Choosing moments to bound the energy of a C₁₂H₈ hydrocarbon with one square, one pentagon and one hexagon in the Pariser–Parr–Pople model

The molecule is C₁₂H₈, with the SMILES C=C1C=C2C=C3C=CC3=CC2=C1. Its 12 carbons, numbered in that order, have one π orbital each, and the 14 bonds are 1–2–…–12, 2–12, 4–11 and 6–9. The Hamiltonian is H = −Σ tᵢⱼhᵢⱼ + U Σ nᵢ↑nᵢ↓ + Σ Vᵢⱼ(nᵢ − 1)(nⱼ − 1), where hᵢⱼ = Σσ (c†ᵢσ cⱼσ + h.c.) hops along a bond. The hopping tᵢⱼ is 2.6 eV on 1–2, 3–4, 5–6, 7–8, 9–10 and 11–12, and 2.2 eV on the other bonds, with U = 11.26 eV. The geometry is idealized as flat, with bonds of 1.4 Å, regular rings and radial bonds from the rings. The last sum has each pair of atoms once. At r Å apart, Vᵢⱼ is Ohno's form U/√(1 + (Ur/14.4)²) rounded to 0.01 eV, which at the shortest distances gives 7.59 eV at 1.40 Å, 6.11 eV at 1.98 Å and 5.54 eV at 2.265 Å.

E₀ is the lowest energy of this finite lattice model with 12 π electrons. Which of 11 families of constraints raise a lower bound on it most cheaply?

Bounds are rounded outwards (lower ones down, upper ones up), and in the table of candidates, shares between 1.5% and 2% are rounded down. Unless stated otherwise, gaps and percentages come from the printed numbers.

The Hückel levels are −5.827, −4.862, −3.087, −2.967, −1.190, −1.177, 0.665, 1.363, 2.677, 4.226, 4.504 and 5.675 eV, so 12 free electrons close a shell below a gap of 1.842 eV, at a total of −38.22 eV. With the interaction, the best determinant found, which breaks spin symmetry with |n↑ − n↓| up to 0.21, gives E₀ ≤ −25.641 eV, and a Lanczos vector of spin 0 over 853,776 determinants gives E₀ ≤ −27.598 eV. Their difference, 1.957 eV, serves as the correlation energy.

A ground state makes the matrix ⟨A†B⟩ positive semidefinite for A, B in any list of operators, and has ⟨A†(Σnᵢ − 12)⟩ = 0, so the least ⟨H⟩ under these conditions is a lower bound. The first list has 1, cᵢσ, nᵢ, nᵢ↑nᵢ↓, cᵢ↑cᵢ↓, the spins Sᵢ and their adjoints. Averaging over spin rotations and the symmetry (3↔12, 4↔11, 5↔10, 6↔9, 7↔8) leaves 261 unknown moments, and the bound is −38.047 eV. No state has the optimal moments found. They make atom 2 empty, single and double with probabilities p₀ = 0.000, p₁ = 1.000 and p₂ = 0.000, for which Cauchy–Schwarz limits √(⟨h₁₂⟩² + ⟨h₂₃⟩² + ⟨h₂,₁₂⟩²) to √(8p₁)(√p₀ + √p₂) = 0.00, yet they have √(1.672² + 0.747² + 0.747²) = 1.98.

At atom 2 the equations of motion are
  [c₂↑, H] = −2.6c₁↑ − 2.2c₃↑ − 2.2c₁₂↑ + 11.26n₂↓c₂↑ + φc₂↑,
  [n₂↓c₂↑, H] = 11.26n₂↓c₂↑ + φn₂↓c₂↑ − 2.6(n₂↓c₁↑ − S⁻₂c₁↓ + c†₁↓c₂↑c₂↓) − 2.2(n₂↓c₃↑ − S⁻₂c₃↓ + c†₃↓c₂↑c₂↓) − 2.2(n₂↓c₁₂↑ − S⁻₂c₁₂↓ + c†₁₂↓c₂↑c₂↓),
where φ = 7.59(n₁ − 1) + 7.59(n₃ − 1) + 7.59(n₁₂ − 1) + 5.54(n₄ − 1) + … is the potential of the other atoms.
They suggest some of these 11 candidates, each taken together with adjoints, spin-rotated images and i ↔ j:
- Hubbard operators: nᵢ↓cᵢ↑ on the 12 atoms
- spin-flip hops: c†ᵢ↑cⱼ↓ on the 14 bonds
- singlet pairs: cᵢ↑cⱼ↓ − cᵢ↓cⱼ↑ on the 14 bonds
- spin-dressed electrons: Sᶻᵢcⱼ↑ + S⁻ᵢcⱼ↓ on the 14 bonds
- charge-dressed electrons: nᵢcⱼ↑ on the 14 bonds
- pair-dressed holes: c†ⱼ↓cᵢ↑cᵢ↓ on the 14 bonds
- spin-3/2 operators: S⁺ᵢcⱼ↓ on the 14 bonds
- spin-dressed Hubbard operators: Sᶻᵢ(nⱼ↓ − ½)cⱼ↑ + S⁻ᵢ(nⱼ↑ − ½)cⱼ↓ on the 14 bonds
- distant charge dressings: nᵢcₖ↑ on the 19 pairs i, k two bonds apart
- distant pair dressings: c†ₖ↓cᵢ↑cᵢ↓ on the 19 pairs i, k two bonds apart
- two-site density matrices: ρ ⪰ 0 on the 14 bonds

Each round tries every candidate left. The table gives the share of the remaining gap that it closes, and in brackets the moments that it adds. Of those that close at least 2% and a third of the round's largest share, the best per added moment is kept. A row ends when its family is kept, and too large means over 3500 moments. Nothing tried in round 6 reaches 2%, so we stop there. Figures for sets whose bounds aren't printed use unrounded values.

candidate | round 1 | round 2 | round 3 | round 4 | round 5 | round 6
Hubbard operators | 54% (103) | 40% (79)
spin-flip hops | 4% (187) | 6% (172) | <0.1% (172) | 0% (172) | 0% (172) | 1% (140)
singlet pairs | 28% (139) | 7% (124) | 0% (124) | 0% (124) | 0% (124) | 0% (113)
spin-dressed electrons | 0% (341) | 27% (317) | 11% (457) | 19% (745) | 30% (1127)
charge-dressed electrons | 39% (340) | 21% (316) | 45% (456)
pair-dressed holes | 29% (322) | 13% (307) | 1.7% (447) | 16% (745) | 16% (1127) | too large
spin-3/2 operators | 0% (237) | 1% (219) | 0% (219) | 0% (208) | 0% (208) | 1% (142)
spin-dressed Hubbard operators | 0% (383) | 10% (359) | 8% (457) | 5% (800) | 13% (1231) | too large
distant charge dressings | 3% (537) | 6% (537) | 24% (677) | 51% (982)
distant pair dressings | 1% (516) | 1% (516) | 5% (687) | 4% (1127) | 5% (1575) | too large
two-site density matrices | 24% (24)

round | added | moments | largest block | seconds for the kept set | E₀ ≥ | gap/correlation energy
1 | two-site density matrices | 285 | 14 | 0.3 | −35.582 | 408%
2 | Hubbard operators | 364 | 14 | 0.4 | −32.349 | 243%
3 | charge-dressed electrons | 820 | 29 | 1.2 | −30.204 | 133%
4 | distant charge dressings | 1802 | 48 | 6.7 | −28.883 | 66%
5 | spin-dressed electrons | 2929 | 63 | 27 | −28.500 | 46%

The spin-dressed electrons work together with the two-site density matrices: they raise the bound by under 0.001 eV in round 1, but by 2.187 eV in round 2. Once the two-site density matrices are in, the gain from singlet pairs falls from 2.906 eV to 0.574 eV. Leaving one family out of the final set multiplies its gap by 1.00 (two-site density matrices), 2.7 (Hubbard operators), 3.6 (charge-dressed electrons), 2.4 (distant charge dressings) and 1.42 (spin-dressed electrons).

Here are some uncertified moments of the optima found, beside the symmetry-averaged trial state's. Spin correlations are left out where the energy needn't fix them yet.

moment | round 1 | round 2 | round 5 | trial state
⟨n₁⟩ | 0.969 | 0.962 | 0.948 | 0.925
⟨n₂⟩ | 1.012 | 1.000 | 0.982 | 0.979
⟨n₃⟩ | 1.015 | 1.016 | 1.032 | 1.045
⟨n₄⟩ | 0.999 | 1.011 | 1.011 | 1.001
⟨n₅⟩ | 0.993 | 0.989 | 0.989 | 0.997
⟨n₁↑n₁↓⟩ | 0.060 | 0.105 | 0.118 | 0.125
⟨n₂↑n₂↓⟩ | 0.090 | 0.195 | 0.190 | 0.187
⟨n₃↑n₃↓⟩ | 0.075 | 0.158 | 0.182 | 0.205
⟨n₄↑n₄↓⟩ | 0.075 | 0.213 | 0.204 | 0.201
⟨n₅↑n₅↓⟩ | 0.071 | 0.189 | 0.176 | 0.182
⟨h₁₂⟩ | 1.416 | 1.477 | 1.540 | 1.654
⟨h₂₃⟩ | 0.963 | 0.853 | 0.753 | 0.648
⟨h₃₄⟩ | 1.359 | 1.367 | 1.423 | 1.559
⟨h₄₅⟩ | 1.082 | 0.910 | 0.845 | 0.703
⟨h₄,₁₁⟩ | 0.728 | 0.818 | 0.708 | 0.646
⟨S₁·S₂⟩ | – | – | −0.355 | −0.390
⟨S₂·S₃⟩ | – | – | −0.098 | −0.056
⟨S₃·S₄⟩ | – | – | −0.301 | −0.337
⟨S₄·S₅⟩ | – | – | −0.133 | −0.075

The mean occupations per one-electron orbital, each rounded on its own, are:

level | round 1 | round 2 | round 5 | trial state
−5.827 | 1.999 | 1.997 | 1.981 | 1.979
−4.862 | 1.994 | 1.994 | 1.974 | 1.965
−3.087 | 1.994 | 1.979 | 1.951 | 1.951
−2.967 | 1.985 | 1.973 | 1.918 | 1.889
−1.190 | 1.902 | 1.869 | 1.791 | 1.877
−1.177 | 1.944 | 1.717 | 1.753 | 1.878
0.665 | 0.086 | 0.351 | 0.335 | 0.180
1.363 | 0.050 | 0.081 | 0.155 | 0.112
2.677 | 0.020 | 0.021 | 0.057 | 0.064
4.226 | 0.009 | 0.004 | 0.034 | 0.047
4.504 | 0.015 | 0.009 | 0.031 | 0.035
5.675 | 0.003 | 0.003 | 0.022 | 0.023

With the multipliers checked in interval arithmetic, the families kept give −28.500 ≤ E₀ ≤ −27.598 eV.